An electron in a hard sphere with a tetrahedral field

In atomic units and without spin, H = ½p² + 40(x²z − y²z) in the continuum ball r < 1, with ψ = 0 at its wall. Enclose E, the lowest level with L_z ≡ 1 mod 2 and even parity in y. Levels are counted within that sector.

Bounds are rounded outwards (lower ones and floors down, upper ones up). Gaps come from the printed numbers.

Split off U = 40(x²z − y²z), which is at least −15.4 in the ball. The rest separates, and local energies bound its first levels:
level | orbital (m) | at least | with U = −15.4
1 | 2p (1) | 10.09 | −5.31
2 | 3d (1) | 16.60 | 1.20
3 | 4f (1) | 24.41 | 9.01
4 | 4f (3) | 24.41 | 9.01
5 | 3p (1) | 29.83 | 14.43
6 | 5g (1) | 33.47 | 18.07

Try f = r(1 − r)Y(1, 1), where Y(ℓ, m) are normalized spherical harmonics with Condon–Shortley signs, taken real and going as cos mφ.
  (x²z − y²z)Y(1, 1) = r³[(2√5/35)Y(2, 1) + (√210/105)Y(4, 3) − (√30/105)Y(4, 1)], and ⟨r³⟩ = 7/24.
With ⟨½p²⟩ = 21/2, E ≤ 10.5, and the variance is 37.21. Temple's bound E ≥ ⟨H⟩ − variance/(ρ − ⟨H⟩) needs a floor ρ under level 2 but above ⟨H⟩, and 1.20 is too low.

To raise it, replace U by sU − 15.4(1 − s), so that every level rises with s. A floor ρ for one level then stays valid at larger s. There, each negative root of (H − ρ)v = μ(H − ρ)²v in a basis gives a floor ρ + 1/μ for one of the levels below (Lehmann). With 308 polynomials, and each s chosen beforehand from their Ritz values:
s | floor used | new floors, from level 1 | seconds, given the matrices
0.2 | 18.07 for level 6 | −2.25, 4.27, 12.07, 12.10, 17.48 | 0.1
0.5 | 17.48 for level 5 | 2.28, 8.83, 16.61, 16.75 | 0.03
1 | 16.61 for level 3 | 9.63, 16.31 | 0.03
With ρ = 16.31 as the floor for level 2, the single function f gives E ≥ 10.500 − 37.21/5.81 ≥ 4.0. Three orthogonal functions, each normalized, do better:
function | row of H | row of H² | coefficient
r(1 − r)Y(1, 1) | 10.500, 2.711, 1.680 | 147.46, 224.32, 57.74 | 20
r(1 − r)(r − 5/8)Y(1, 1) | 2.711, 32.700, 1.301 | 224.32, 1606.61, 91.23 | −3
r²(1 − r)Y(2, 1) | 1.680, 1.301, 18.000 | 57.74, 91.23, 468.94 | −1
That mixture has ⟨H⟩ ≈ 4127.586/410 ≈ 10.067, ⟨H²⟩ ≈ 45231.81/410 ≈ 110.32 and variance 8.98, so 8.6 ≤ E ≤ 10.1.

Lehmann's lower bound is Temple's for the best mixture. Here it and Ritz's upper bound use polynomials in r, x, y and z that vanish at the wall, and Δ ≈ 6.68 is the distance to level 2.
degree | functions | Lehmann from 16.31 | Ritz | gap/Δ | seconds, given the matrices
2 | 1 | 4.0 | 10.6 | 0.99 | 0.003
3 | 3 | 8.6 | 9.9 | 0.19 | 0.003
4 | 7 | 9.17 | 9.79 | 0.093 | 0.004
5 | 13 | 9.39 | 9.67 | 0.042 | 0.004
6 | 22 | 9.625 | 9.639 | 0.0021 | 0.005
8 | 50 | 9.6326 | 9.6361 | 5.2e-4 | 0.006
10 | 95 | 9.635797 | 9.635827 | 4.5e-6 | 0.01
12 | 161 | 9.63582409 | 9.63582496 | 1.3e-7 | 0.02
The first floor, 1.20, is below E itself.

The best function has ⟨x²z − y²z⟩ ≈ −0.0233 (f has 0), and its largest weights are 0.9480 on Y(1, 1), 0.0452 on Y(2, 1), 0.0050 on Y(4, 3), 7.1e-4 on Y(4, 1) and 5.3e-4 on Y(3, 3) (uncertified).

Scaling the applied field:
factor | steps in s | level 2's floor before | after | lower | upper
0.1 | 1 | 15.06 | 16.60 | 10.0908 | 10.0909
0.3 | 1 | 11.98 | 16.58 | 10.0545 | 10.0546
0.7 | 2 | 5.82 | 16.46 | 9.8717 | 9.8718
1 | 3 | 1.20 | 16.31 | 9.6358 | 9.6359
1.3 | 4 | −3.42 | 16.13 | 9.3120 | 9.3121